The best order of 9 unequal screened charges in a quartic well

9 classical particles move on the x axis: 6 of kind A (charge q = 2, trap energy 0.5x⁴), 2 of kind B (charge q = 3, trap energy 0.75x⁴) and 1 of kind C (charge q = 6, trap energy 1.5x⁴). A pair at distance r adds qq′ exp(−r)/r. Find the order in the ground state, and enclose its energy E₀.

Bounds, including the cost of other orders, are rounded outwards (lower ones down, upper ones up), and the closest rival's energy down and its slack up. Percentages come from the printed bounds.

In a fixed order each pair energy is convex in x′ − x, so it lies above its tangent at trial positions, a constant force qq′ e⁻ʳ(1 + r)/r². The particles then decouple. With G the net force on one from the others, minimizing qx⁴/4 − Gx gives E ≥ E_trial − Σ [qx⁴/4 − Gx + ¾(G⁴/q)^(1/3)] for that whole order. Take AABBAACAA at −2.2105, −1.7211, −1.2045, −0.6237, −0.108, 0.3476, 1.0224, 1.7036, 2.2032. For each later particle, a row gives the distance, the pair energy and the force on that particle.
A₁ | 0.4894, 5.010168, 15.24754 | 1.006, 2.180987, 4.34897 | 1.5868, 0.773554, 1.26105 | 2.1025, 0.232391, 0.34292 | 2.5581, 0.121108, 0.16845 | 3.2329, 0.146406, 0.19169 | 3.9141, 0.020397, 0.02561 | 4.4137, 0.010975, 0.01346
A₂ | 0.5166, 6.928518, 20.34028 | 1.0974, 1.8247, 3.48745 | 1.6131, 0.494127, 0.80045 | 2.0687, 0.244308, 0.36241 | 2.7435, 0.281442, 0.38403 | 3.4247, 0.038028, 0.04913 | 3.9243, 0.020137, 0.02527
B₃ | 0.5808, 8.669173, 23.59543 | 1.0965, 1.827842, 3.49482 | 1.5521, 0.818772, 1.3463 | 2.2269, 0.871849, 1.26336 | 2.9081, 0.112608, 0.15133 | 3.4077, 0.05831, 0.07542
B₄ | 0.5157, 6.946859, 20.41759 | 0.9713, 2.338663, 4.74643 | 1.6461, 2.10826, 3.38902 | 2.3273, 0.251516, 0.35959 | 2.8269, 0.125642, 0.17009
A₅ | 0.4556, 5.566878, 17.78566 | 1.1304, 3.427856, 6.46028 | 1.8116, 0.360769, 0.55991 | 2.3112, 0.171586, 0.24583
A₆ | 0.6748, 9.056164, 22.47668 | 1.356, 0.760146, 1.32073 | 1.8556, 0.337053, 0.51869
C₇ | 0.6812, 8.913848, 21.99935 | 1.1808, 3.120254, 5.76275
A₈ | 0.4996, 4.858073, 14.582
particle | G | qx³ | slack
A₁ | −21.59969 | −21.60238 | 1.2×10⁻⁷
A₂ | −10.20148 | −10.19643 | 7.2×10⁻⁷
B₃ | −5.23741 | −5.24254 | 1.0×10⁻⁶
B₄ | −0.73879 | −0.72786 | 1.7×10⁻⁵
A₅ | 0.0041 | −0.00252 | 0.00090
A₆ | 0.09315 | 0.084 | 5.6×10⁻⁵
C₇ | 6.40296 | 6.4123 | 2.3×10⁻⁶
A₈ | 9.88365 | 9.88856 | 6.9×10⁻⁷
A₉ | 21.39351 | 21.38906 | 3.4×10⁻⁷
The rows' pair energies sum to 8.495986 + 9.83126 + 12.358554 + 11.77094 + 9.527089 + 10.153363 + 12.034102 + 4.858073, and the trap adds 35.656419. The minimum for AABBAACAA is therefore in [114.68480, 114.68579].

trial for AABBAACAA | lower | upper | gap/E₀
equal spacing 0.6 from −2.5, matched to the equilibrium | 61 | 120 | 51%
equilibrium rounded to 0.1 | 100 | 115 | 13%
equilibrium rounded to 0.01 | 113.4 | 114.7 | 1.1%
equilibrium rounded to 0.001 | 114.670 | 114.686 | 0.014%

The closest rival, AABABACAA, taken at −2.2104, −1.7214, −1.2066, −0.698, −0.1835, 0.3431, 1.0222, 1.7036, 2.2033, has the unbalanced forces 0.001, −0.003, 0.005, −0.004, 0.006, −0.004, −0.008, 0.005, 0.001, so it can't go below its energy less its slack, 114.7161 − 0.0001 = 114.716. Certifying all 128 orders (up to reflection) at their equilibria, in interval arithmetic, took 0.3 s. The table has the lowest 14 and the highest two.
rank | order | spacings | E, at least
1 | AABBAACAA | 0.49, 0.52, 0.58, 0.52, 0.46, 0.67, 0.68, 0.50 | 114.68578
2 | AABABACAA | 0.49, 0.51, 0.51, 0.51, 0.53, 0.68, 0.68, 0.50 | 114.7161
3 | AAABBACAA | 0.49, 0.45, 0.51, 0.59, 0.53, 0.68, 0.68, 0.50 | 114.7821
4 | AACAABABA | 0.50, 0.68, 0.67, 0.45, 0.51, 0.51, 0.51, 0.56 | 114.816
5 | AACAAABBA | 0.50, 0.68, 0.67, 0.45, 0.44, 0.51, 0.58, 0.57 | 114.831
6 | AABAABCAA | 0.49, 0.51, 0.51, 0.44, 0.52, 0.76, 0.68, 0.50 | 114.885
7 | AACABAABA | 0.50, 0.68, 0.68, 0.53, 0.51, 0.44, 0.51, 0.56 | 114.893
8 | AAACABBAA | 0.49, 0.45, 0.67, 0.69, 0.53, 0.59, 0.52, 0.49 | 114.900
9 | AAABABCAA | 0.49, 0.44, 0.50, 0.51, 0.52, 0.76, 0.68, 0.50 | 114.904
10 | AAACAABBA | 0.49, 0.45, 0.67, 0.68, 0.46, 0.51, 0.59, 0.57 | 115.001
11 | AAACABABA | 0.49, 0.45, 0.67, 0.68, 0.53, 0.51, 0.51, 0.57 | 115.020
12 | AAAABBCAA | 0.48, 0.44, 0.44, 0.51, 0.60, 0.76, 0.68, 0.50 | 115.040
13 | AABAAACBA | 0.49, 0.51, 0.50, 0.44, 0.45, 0.68, 0.76, 0.57 | 115.042
14 | AAABAACBA | 0.48, 0.44, 0.50, 0.51, 0.46, 0.68, 0.76, 0.57 | 115.054
127 | BBAAAAAAC | 0.61, 0.50, 0.43, 0.43, 0.43, 0.43, 0.44, 0.66 | 118.21
128 | BAAAAAABC | 0.53, 0.43, 0.42, 0.43, 0.43, 0.43, 0.50, 0.75 | 118.30
The first equilibrium's energy is at most 114.68579. So 114.68578 ≤ E₀ ≤ 114.68579, and the ground state is AABBAACAA. Any inequivalent order costs at least 0.030 more, about 0.026% of E₀.